Two bosons on a ring with a lattice of five wells

Two bosons (ħ = m = 1) move in the continuum on a ring of circumference 10, with −5 ≤ x ≤ 5, in the potential v(x) = −0.2 cos(πx). They have the Rydberg-dressed repulsion w(r) = 1/[1 + (r/2)⁶] along the chord r = (10/π)|sin(πΔx/10)|. E is the lowest level without flux. What does a flux Φ of half a quantum do?

Bounds, including those on w and one-particle levels, are rounded outwards (lower ones down, upper ones up). Gaps come from the printed numbers.

The lowest one-particle levels are:
Φ | orbital | free wavenumber | energy to first order in v | certified at least
0 | 1 | 0 | 0 + 0 | −0.005
0 | 2, 3 | ±(1/5)π | 0.197 + 0 ± 0 | 0.192, 0.192
0 | 4, 5 | ±(2/5)π | 0.790 + 0 ± 0 | 0.778, 0.778
½ | 1, 2 | ±(1/10)π | 0.049 + 0 ± 0 | 0.045, 0.045
Dropping w gives E ≥ −2 × 0.005 = −0.010, and w ≥ w(10/π) ≥ 0.057 raises that to 0.047.

A preliminary trial state gives E ≤ 0.25. Bazley's inequality w ≥ P[P(w + c)⁻¹P]⁻¹P − c holds for any projection P and shift c > 0. If P keeps the orbital products with energy under the cutoff 0.25 + c, all others stay at or above 0.25, and a finite matrix gives the bound. For the orbitals (1,1) alone, ⟨w⟩ ≈ 0.475 would become 1/3.040 − 0.1 ≈ 0.229 at c = 0.1. The cutoff 0.35 keeps (1,1), (1,2) and (1,3), where 1/(w + 0.1) ≈ [[3.040, 0, 0], [0, 1.600, 0], [0, 0, 1.600]]. From unrounded entries and orbital energies, H becomes [[0.2208, 0, 0], [0, 0.7137, 0], [0, 0, 0.7137]], which gives 0.220.

Rayleigh–Ritz gives upper bounds, and gaps are relative to w's effect, 0.256.
c | cutoff | states | lower | upper | gap | time
0.1 | 0.35 | 3 | 0.22 | 0.47 | 98% | 20 ms
0.7 | 0.95 | 8 | 0.2435 | 0.2484 | 1.9% | 30 ms
3 | 3.25 | 27 | 0.24552 | 0.24605 | 0.21% | 30 ms
10 | 10.25 | 86 | 0.2455787 | 0.2455810 | 0.00090% | 40 ms
At the fixed cutoff 3.25, c = 0.15 gives 0.242910, c = 1.5 gives 0.245126, c = 3 gives 0.245520 and c = 3.3 gives only the omitted states' 3.25 − 3.3 = −0.05. Altogether 0.2455787 ≤ E ≤ 0.2455810.

The same method encloses the other state.
state | bound without w | main orbitals and weight | lower | upper | minus E
lowest level at Φ = ½ | 0.090 | degenerate | 0.3438178 | 0.3438201 | [0.0982368, 0.0982414]
The flux raises the ground state by between 0.0982368 and 0.0982414.

Other repulsions give:
w | ground state at Φ = 0 | at Φ = ½ | shift
0.1/[1 + (r/2)⁶] | [0.03578, 0.03579] | [0.13413, 0.13414] | [0.09834, 0.09836]
0.25/[1 + (r/2)⁶] | [0.08947, 0.08948] | [0.18781, 0.18782] | [0.09833, 0.09835]
0.5/[1 + (r/2)⁶] | [0.15571, 0.15572] | [0.25401, 0.25402] | [0.09829, 0.09831]
1.5/[1 + (r/2)⁶] | [0.31329, 0.31330] | [0.41148, 0.41149] | [0.09818, 0.09820]